The spinless Salpeter equation for a particle of mass 1 in the Gaussian well

In the continuum in three dimensions (ħ = c = 1), H = √(p² + 1) + V(r), with V = −0.8e^(−0.02r²). Bound the lowest level E for ℓ = 0, 1 and 2. Gaps are relative to the binding energy below 1.

Bounds are rounded outwards (lower ones down, upper ones up). Gaps and other percentages come from the printed numbers.

Two local substitutes for the root give lower bounds. One is Herbst's inequality, which in the sector ℓ is |p| ≥ C/r with C = 2Γ(ℓ/2 + 1)²/Γ(ℓ/2 + ½)². It's applied after √(p² + 1) ≥ s|p| + √(1 − s²) for any s in [0, 1]. The other uses that the square root is operator monotone: for any φ(r), 1 + p² ≥ M = 1 + φ′ + (2ℓ + 2)φ/r − φ², so H ≥ V + √M if M ≥ 0. From above, the root lies below each tangent (1 + p² + μ²)/(2μ), which gives a Schrödinger operator, and Ritz's method can take it exactly in momentum space. All bounds are proved in interval arithmetic. Brackets show the gap to the best bound on the other side.

For ℓ = 0, where the binding energy is about 0.561 (uncertified):
- With C = 2/π and s = 0.32, V + 0.32C/r ≥ −0.6371, with its minimum at r ≈ 1.9, and the mass adds about 0.9474, so E ≥ 0.310 (23%).
- φ = 17.9r/(100 + r²) gives M = 1 + 53.7/(100 + r²) − 356.21r²/(100 + r²)² and E ≥ 0.4375 (0.30%), tightest at r ≈ 3.0.
- φ = 15.2r/(100 + r²) + 0.265r/√(100 + r²) gives M = 1 + 0.795/√(100 + r²) + 45.6/(100 + r²) − 0.070225r²/(100 + r²) − 8.321r²/(100 + r²)^(3/2) − 261.44r²/(100 + r²)² and E ≥ 0.43850 (0.12%), tightest at r ≈ 2.8 and 8.5.
- The best φ solves a Klein–Gordon problem: a validated node count shows 1 + p² ≥ max(0.43872 − V, 0)², so E ≥ 0.43872 (0.080%).
- The nonrelativistic tangent μ = 1 adds 1 to the level of p²/2 + V, at most −0.550894, so E ≤ 0.44911 (1.9%).
- The tangent μ = 1.12 adds about 1.006429 to the level of p²/2.24 + V, at most −0.563591, so E ≤ 0.44284 (0.73%).
- The radial function e^(−0.53r) has ⟨V⟩ ≈ −0.663776 and ⟨p²⟩ = 0.2809, so Jensen's inequality would put its kinetic term below 1.131769. Its momentum density, ∝ p²/(p² + 0.2809)⁴, gives about 1.120698, so E ≤ 0.45693 (3.2%).
- Polynomials of 4, 6 and 8 terms times e^(−1.5r) give E ≤ 0.4405004, 0.4391717 and 0.4391707 (2.8 s).
So 0.43872 ≤ E ≤ 0.4391707, a gap of 0.080%. The last Ritz step gained 0.22% of that.

For ℓ = 1, where the binding energy is about 0.418 (uncertified):
- With C = π/2 and s = 0.47, V + 0.47C/r ≥ −0.4222, with its minimum at r ≈ 3.0, and the mass adds about 0.8827, so E ≥ 0.460 (29%).
- φ = 18.3r/(100 + r²) gives M = 1 + 91.5/(100 + r²) − 371.49r²/(100 + r²)² and E ≥ 0.5796 (0.48%), tightest at r ≈ 3.7.
- φ = 19r/(100 + r²) − 0.217r/(25 + r²) gives M = 1 − 1.085/(25 + r²) + 95/(100 + r²) + 0.386911r²/(25 + r²)² + 8.246r²/((100 + r²)(25 + r²)) − 399r²/(100 + r²)² and E ≥ 0.58074 (0.21%), tightest at r ≈ 4.2.
- The best φ gives E ≥ 0.58111 (0.12%).
- The nonrelativistic tangent μ = 1 adds 1 to the level of p²/2 + V, at most −0.398701, so E ≤ 0.60130 (4.8%).
- The tangent μ = 1.18 adds about 1.013729 to the level of p²/2.36 + V, at most −0.427046, so E ≤ 0.58669 (1.3%).
- The radial function r e^(−0.65r) has ⟨V⟩ ≈ −0.585876 and ⟨p²⟩ = 0.4225, so Jensen's inequality would put its kinetic term below 1.192687. Its momentum density, ∝ p⁴/(p² + 0.4225)⁶, gives about 1.181279, so E ≤ 0.59541 (3.4%).
- Polynomials of 4, 6 and 8 terms times r e^(−1.2r) give E ≤ 0.5817383, 0.5816181 and 0.5816151 (2.9 s).
So 0.58111 ≤ E ≤ 0.5816151, a gap of 0.12%. The last Ritz step gained 0.59% of that.

For ℓ = 2, where the binding energy is about 0.289 (uncertified):
- With C = 8/π and s = 0.55, V + 0.55C/r ≥ −0.2311, with its minimum at r ≈ 3.9, and the mass adds about 0.8352, so E ≥ 0.604 (37%).
- φ = 18.6r/(100 + r²) gives M = 1 + 130.2/(100 + r²) − 383.16r²/(100 + r²)² and E ≥ 0.7098 (0.65%), tightest at r ≈ 4.6.
- φ = 17.7r/(100 + r²) + 3.27r/(400 + r²) gives M = 1 + 123.9/(100 + r²) + 22.89/(400 + r²) − 348.69r²/(100 + r²)² − 115.758r²/((100 + r²)(400 + r²)) − 17.2329r²/(400 + r²)² and E ≥ 0.7106 (0.37%), tightest at r ≈ 4.6 and 11.
- The best φ gives E ≥ 0.71117 (0.17%).
- The nonrelativistic tangent μ = 1 adds 1 to the level of p²/2 + V, at most −0.258815, so E ≤ 0.74119 (10%).
- The tangent μ = 1.23 adds about 1.021504 to the level of p²/2.46 + V, at most −0.303868, so E ≤ 0.71764 (2.2%).
- The radial function r² e^(−0.74r) has ⟨V⟩ ≈ −0.511105 and ⟨p²⟩ = 0.5476, so Jensen's inequality would put its kinetic term below 1.244026. Its momentum density, ∝ p⁶/(p² + 0.5476)⁸, gives about 1.232483, so E ≤ 0.72138 (3.5%).
- Polynomials of 4, 6 and 8 terms times r² e^(−1.5r) give E ≤ 0.712496, 0.711683 and 0.711666 (2.9 s).
So 0.71117 ≤ E ≤ 0.711666, a gap of 0.17%. The last Ritz step gained 3.4% of that.

The step from ℓ = 0 to ℓ = 1 is therefore between 0.14193 and 0.14290.